Elementary eigenfunctions of F⁸⁺ beside an antiproton at E = −2

An electron in ℝ³ has H = −½Δ − 9/r_A + 1/r_B in atomic units, with A and B fixed R apart. In ξ = (r_A+r_B)/R and η = (r_B−r_A)/R, some eigenfunctions are an exponential times a polynomial. At which distances does that happen for axial angular momentum 0 and energy −2? Which levels are these, and what bounds follow at other R?

Bounds are rounded outwards (lower ones down, upper ones up). Slacks come from the printed bounds.

Put p = R and ψ = f(ξ)g(η). Then 2r_Ar_B(H + 2) acts on fg as X + Y, where
X = −(ξ²−1)∂² − 2ξ∂ + p²(ξ²−1) − 8pξ and Y = −(1−η²)∂² + 2η∂ + p²(1−η²) − 10pη,
the last coefficients being R times the charges' sum 8 and difference 10. A solution needs Xf = αf and Yg = −αg. With s = ξ − 1, X acts as follows on the powers of s that multiply e^(−ps):
1 → −6p − 6ps,
s → −2 + (−2p − 2)s − 4ps²,
s² → −8s + (2p − 6)s² − 2ps³,
s³ → −18s² + (6p − 12)s³.
So it keeps polynomials of degree 3. In w = −η − 1, −Y has the same form, and keeps those of degree 4:
1 → −8p − 8pw,
w → −2 + (−4p − 2)w − 6pw²,
w² → −8w − 6w² − 4pw³,
w³ → −18w² + (4p − 12)w³ − 2pw⁴,
w⁴ → −32w³ + (8p − 20)w⁴.

The leading minors of α minus the first tridiagonal matrix are
α + 6p,
α² + 8pα + 2α + 12p²,
α³ + 6pα² + 8α² − 4p²α + 12pα + 12α − 24p³ − 120p²,
α⁴ + 20α³ − 40p²α² + 108α² − 528p²α + 144α + 144p⁴ − 1440p².
The leading minors of α minus the second tridiagonal matrix are
α + 8p,
α² + 12pα + 2α + 32p²,
α³ + 12pα² + 8α² + 32p²α + 24pα + 12α − 192p²,
α⁴ + 8pα³ + 20α³ − 16p²α² + 64pα² + 108α² − 128p³α − 768p²α + 96pα + 144α − 1536p³ − 2304p²,
α⁵ + 40α⁴ − 80p²α³ + 508α³ − 2368p²α² + 2304α² + 1024p⁴α − 19968p²α + 2880α + 12288p⁴ − 46080p².
Eliminating α, the two determinants share a root, for p ≠ 0, exactly when 30625p¹² − 400950p¹⁰ + 306864p⁸ + 105840p⁶ + 4018896p⁴ + 241056p² − 466560 = 0. That has 3 positive roots. The zeros of f on ξ > 1 and of g on |η| < 1 then say which level it is, by Sturm's theorem, and it is named after its united-atom limit.

p ≈ 0.5570, R₀ in [0.55701, 0.55702], α ≈ −2.83: f ≈ (ξ+0.62)(ξ−2.46)(ξ−6.39)e^(−pξ) has 2 nodes and g ≈ (η+9.38)(η+4.72)(η+1.98)(η−0.67)e^(pη) has one node, so this is 4pσ.
p ≈ 1.663, R₀ in [1.6627, 1.6628], α ≈ −10.02: f ≈ (ξ+0.88)(ξ+0.32)(ξ−1.79)e^(−pξ) has one node and g ≈ (η+2.87)(η+1.43)(η−0.40)(η−0.89)e^(pη) has 2 nodes, so this is 4dσ.
p ≈ 3.489, R₀ in [3.4889, 3.489], α ≈ −24.82: f ≈ (ξ+0.95)(ξ+0.70)(ξ+0.19)e^(−pξ) has no node and g ≈ (η+1.29)(η−0.30)(η−0.74)(η−0.95)e^(pη) has 3 nodes, so this is 4fσ.

By the virial theorem the product RE falls along a level as R grows. So (−2)R₀/R is a lower bound at every R < R₀, and an upper bound at every R > R₀. Here it is beside enclosures from long Laguerre and Legendre series with proved tails, the slack being its distance from their nearer end:
level | R | bound | enclosure | slack/(−E)
4pσ | 0.55 | E ≥ −2.026 | [−1.999, −1.998] | 1.4%
4pσ | 0.6 | E ≤ −1.856 | [−2.011, −2.010] | 7.7%
4dσ | 1.5 | E ≥ −2.218 | [−1.967, −1.966] | 13%
4dσ | 1.8 | E ≤ −1.847 | [−2.027, −2.026] | 8.8%
4fσ | 3.3 | E ≥ −2.115 | [−1.963, −1.962] | 7.7%
4fσ | 3.7 | E ≤ −1.885 | [−2.040, −2.039] | 7.6%